Rydberg blockade on a 22-site patch of the triangular lattice, at detuning Δ = 6

22 atoms sit on a triangular grid of spacing 1 (dots are empty):
   1   2   .
 3   4   5   6
   7   8   9
10  11  12  13
  14  15  16
17  18  19  20
   .  21  22
A radius of 1.3 blockades 47 pairs. No such pair may be doubly excited. In units of half the Rabi frequency, H = −Σ σˣᵢ − Δk on the allowed configurations, where k counts excited atoms and Δ = 6. Bound the lowest energy E₀.

Bounds, including those on Hψ/ψ, ⟨k⟩ and the cliques' levels, are rounded outwards (lower ones down, upper ones up). Widths come from the printed bounds.

Keeping the blockade only inside the cliques {1,2,4}, {3}, {5,6,9}, {7,10,11}, {8}, {12,15,16}, {13}, {14,17,18}, {19,21,22}, {20} enlarges the space, which can only lower the energy. Each clique is then a superatom whose drive grows as √size, with lowest level −(6 + √(36 + 4×3))/2 > −6.465 and −(6 + √(36 + 4×1))/2 > −6.163, so E₀ ≥ −6×6.465 − 4×6.163 = −63.442.

Off-diagonal elements are ≤ 0, so E₀ ≥ min Hψ/ψ for any ψ > 0 (Barta). The N(k) configurations with k excitations leave at most F(k) atoms free to be excited. Take ψ = 2.8ᵏ. Then Hψ/ψ (last column) is lowest for an excited set that leaves the most free:
k | N | such a set | its free atoms | F | −k/2.8 − 6k − 2.8F ≥
0 | 1 | {} | {1…22} | 22 | −61.6
1 | 22 | {6} | {1,2,3,4,7,8,10…22} | 19 | −59.56
2 | 184 | {2,3} | {6,8…22} | 16 | −57.52
3 | 750 | {2,3,6} | {8,10…22} | 14 | −58.28
4 | 1599 | {2,3,6,8} | {10,13…22} | 11 | −56.23
5 | 1798 | {2,3,6,8,10} | {13,15…22} | 9 | −56.99
6 | 1060 | {2,3,6,8,10,13} | {15,17…22} | 7 | −57.75
7 | 346 | {2,3,6,8,10,13,17} | {15,19,20,21,22} | 5 | −58.5
8 | 78 | {2,3,6,8,10,13,15,17} | {20,21,22} | 3 | −59.26
9 | 12 | {2,3,6,8,10,13,15,17,20} | {21} | 1 | −60.02
10 | 1 | {2,3,6,8,10,13,15,17,20,21} | {} | 0 | −63.58
So this ψ gives E₀ ≥ −63.58. From above, ψ = 7.9ᵏ weights the rows by N×62.41ᵏ, mostly k = 8 (1.6%), k = 9 (15.8%) and k = 10 (82.4%). The unrounded weights give ⟨k⟩ ≥ 9.8048, so E₀ ≤ −(6 + 2/7.9)⟨k⟩ ≤ −61.31.

Now let ψ be any function of k. Barta gives E₀ ≥ −61.83 if every ratio r(k) = ψ(k+1)/ψ(k) has F(k)r(k) ≤ 61.83 − 6k − k/r(k−1). Rounding each down:
  r(0) = 61.83/22 → 2.81
  r(1) = (61.83 − 6 − 1/2.81)/19 → 2.919
  r(2) = (61.83 − 12 − 2/2.919)/16 → 3.071
  r(3) = (61.83 − 18 − 3/3.071)/14 → 3.06
  r(4) = (61.83 − 24 − 4/3.06)/11 → 3.32
  r(5) = (61.83 − 30 − 5/3.32)/9 → 3.369
  r(6) = (61.83 − 36 − 6/3.369)/7 → 3.435
  r(7) = (61.83 − 42 − 7/3.435)/5 → 3.558
  r(8) = (61.83 − 48 − 8/3.558)/3 → 3.86
  r(9) = (61.83 − 54 − 9/3.86)/1 → 5.498
and finally 61.83 − 60 − 10/5.498 ≈ 0.011 ≥ 0. This is a tridiagonal eigenproblem with squared off-diagonals (k+1)F(k) = 22, 38, 48, 56, 55, 54, 49, 40, 27, 10. Rayleigh's upper bound replaces F(k) by its mean (k+1)N(k+1)/N(k), giving 22, 2²×184/22 ≈ 33.5, 3²×750/184 ≈ 36.7, 4²×1599/750 ≈ 34.1, 5²×1798/1599 ≈ 28.1, 6²×1060/1798 ≈ 21.2, 7²×346/1060 ≈ 16.0, 8²×78/346 ≈ 14.4, 9²×12/78 ≈ 12.5, 10²×1/12 ≈ 8.33.

Or each excited atom brings its own factor:
atoms | neighbours | factor | true occupation ≈
6, 17 | 6: {5,9} | 5.88 | 0.97
1, 22 | 1: {2,3,4} | 0.26 | <0.0001
2, 21 | 2: {1,4,5} | 5.88 | 0.97
3, 20 | 3: {1,4,7} | 5.88 | 0.97
10, 13 | 10: {7,11,14} | 5.88 | 0.97
5, 18 | 5: {2,4,6,8,9} | 0.26 | <0.0001
7, 16 | 7: {3,4,8,10,11} | 0.26 | <0.0001
9, 14 | 9: {5,6,8,12,13} | 0.26 | <0.0001
4, 19 | 4: {1,2,3,5,7,8} | 0.16 | <0.0001
8, 15 | 8: {4,5,7,9,11,12} | 5.88 | 0.97
11, 12 | 11: {7,8,10,12,14,15} | 0.26 | <0.0001
Of the 5851 configurations, none is worse than the first of these three:
  none excited, all free: −10×0.26 − 10×5.88 − 2×0.16 ≥ −61.720
  {2,3,6,8,10,13,15,17,20,21} excited, none free: −60 − 10/5.88 ≥ −61.701
  {1,5,7,12,14,20,21} excited, none free: −42 − 5/0.26 − 2/5.88 ≥ −61.571
So E₀ ≥ −61.720, against −63.58 with one factor.

Barta's and Rayleigh's bounds, each optimized separately, with parameters counted after symmetry and widths relative to the 1.623001 that driving provably gains below −60:
  ψ(k), from the two tridiagonal eigenvalues (10 parameters): [−61.8219, −61.3176], 31%
  a factor per excited atom (11 parameters, 0.1 s): [−61.7007, −61.6229], 4.8%
  × a function of k (20 parameters, 0.4 s): [−61.6275, −61.6229], 0.28%
  × a factor per free atom (30 parameters, 2 s): [−61.623046, −61.623001], 0.0028%
  × pair factors at distance 2 in the blockade graph (60 parameters, 7 s): [−61.623008, −61.623001], <0.001%
  eigenvector (all 5851 configurations): [−61.623002, −61.623001]

Eigenvectors also give E₀ ≥ −59.1898 at Δ = 5.75 and −64.0612 at 6.25. By concavity in Δ, the ground state's ⟨k⟩ lies between 4(61.623001 − 59.1898) = 9.732804 and 4(64.0612 − 61.623001) = 9.752796. So a measurement finds the one maximum independent set with probability ≥ ⟨k⟩ − 9 ≥ 0.732804 (numerically 0.77).